A moment hierarchy for spins 5/2 on a 19-site fragment of the body-centred cubic lattice

All 19 sites have spin s = 5/2. H = Σ J Sᵢ·Sⱼ over 24 bonds:
J = 1 on 1–6, 1–7, 2–8, 2–9, 3–6, 3–9, 4–6, 4–7, 5–8, 5–9, 6–11, 6–12, 6–14, 7–12, 7–14, 8–13, 8–15, 9–13, 9–15, 9–16, 10–18, 11–18, 16–19, 17–19
It has 6.1×10¹⁴ states and 1152 site symmetries. Enclose its ground-state energy E₀.

Bounds are rounded outwards (lower ones down, upper ones up). Gaps and percentages come from the printed bounds.

Luttinger–Tisza. As a matrix, J + diag(μ) ⪰ 0 for μ = 2 on {1…5,11…16,18,19}, 6 on {6,9}, 4 on {7,8} and 1 on {10,17}. Then H + ½Σ μSᵢ² is a sum of squares, and E₀ ≥ −½Σ μ s(s+1) = −½(13×2×8.75 + 2×6×8.75 + 2×4×8.75 + 2×1×8.75) ≥ −210.00. With s² instead, unentangled states have ⟨H⟩ ≥ −150.00.

Or split H into solvable pieces and their symmetry images, and add up the minima. S(A) sums the spins on the sites A:
  S₆·S(1,3,4,11,12,14) ≥ −(5/2)×(15 + 1) = −40; likewise S₉·S(2,3,5,13,15,16)
  S₇·S(1,4,12,14) ≥ −(5/2)×(10 + 1) = −27.5; likewise S₈·S(2,5,13,15)
  S₁₈·S(10,11) ≥ −(5/2)×(5 + 1) = −15; likewise S₁₉·S(16,17)
So E₀ ≥ −2×40 − 2×27.5 − 2×15 = −165. Luttinger–Tisza's optimum would make S₆·S(1,3,4,11,12,14) ≈ −52, below its minimum.

Matrix-product states of spin 35/2 keeping 10, 30 and 100 multiplets (3 s) certify E₀ ≤ −163.50, −163.5403 and −163.5405. From below, minimize ⟨H⟩ over moments that obey ⟨O†O⟩ ≥ 0 for O in a growing span of operators, and two commutator conditions that any ground state meets. Quadratics are Sᵢ·Sⱼ, Sᵢ×Sⱼ and the symmetric traceless tensors SᵢᵃSⱼᵇ (also with i = j). Gaps are relative to the best trial energy, −163.5405:
  the identity and the 19 spins, which is Luttinger–Tisza with the best μ (43 moments, <0.1 s): E₀ ≥ −210.00, gap 28%
  + quadratics on the 24 bonds (252 moments, 0.1 s): E₀ ≥ −166.34, gap 1.7%
  + quadratics on 61 pairs within distance 2 (622 moments, 0.3 s): E₀ ≥ −163.75, gap 0.13%
  + quadratics on all 171 pairs (1785 moments, 5 s): E₀ ≥ −163.613, gap 0.044%
  + ⟨[H, Sᵢ·Sⱼ×Sₖ]⟩ = 0 (1785 moments, 4 s): E₀ ≥ −163.601, gap 0.037%
  + ⟨[O†, [H, O]]⟩ ≥ 0 (1785 moments, 11 s): E₀ ≥ −163.592, gap 0.031%
  + Sᵢ(Sⱼ·Sₖ) and Sᵢ·Sⱼ×Sₖ on connected sites (2943 moments, 17 s): E₀ ≥ −163.5448, gap 0.0026%
So −8.60763 ≤ E₀/19 ≤ −8.60739. Entanglement gains at least −150 + 163.5405 = 13.5405, and the enclosure's width, 0.0043, is 0.032% of that.

The quadratics gain 46.387 in reaching −163.613. That bound falls to −167.12 (8% of the gain lost) without Sᵢ·Sⱼ, falls to −195.06 (68% of the gain lost) without Sᵢ×Sⱼ and barely changes without the tensors.

Uncertified mean ⟨Sᵢ·Sⱼ⟩ in the last relaxation (trial state in brackets), for 64 of the 171 pairs:
  distance 1: −6.67 (−6.67) on 8 pairs like 1–6, −6.87 (−6.87) on 8 pairs like 1–7, −6.50 (−6.50) on 2 pairs like 3–6, −6.35 (−6.35) on 2 pairs like 6–11, −7.69 (−7.69) on 2 pairs like 10–18, −7.11 (−7.11) on 2 pairs like 11–18
  distance 2: 6.06 (6.06) on 8 pairs like 1–3
  distance 3: −5.51 (−5.51) on 8 pairs like 1–9
  distance 4: 5.72 (5.72) on 16 pairs like 1–2
  distance 5: −5.31 (−5.31) on 8 pairs like 1–8
The pieces' gap of 0.89% arises as the trial state's unrounded correlations give S₆·S(1,3,4,11,12,14) ≈ −39.51 against −40, S₇·S(1,4,12,14) ≈ −27.46 against −27.5 and S₁₈·S(10,11) ≈ −14.80 against −15.

With ⟨H⟩ at most the trial energy, quadratics and commutators certify that in any ground state ⟨Sᵢ·Sⱼ⟩, averaged over the 2 pairs like 6–11, is in [−6.39, −6.3], below the unentangled limit −6.25. Likewise 319.8 ≤ S(S+1) ≤ 324.8, so the total spin is 35/2. As no loop is frustrated, Lieb–Mattis agrees.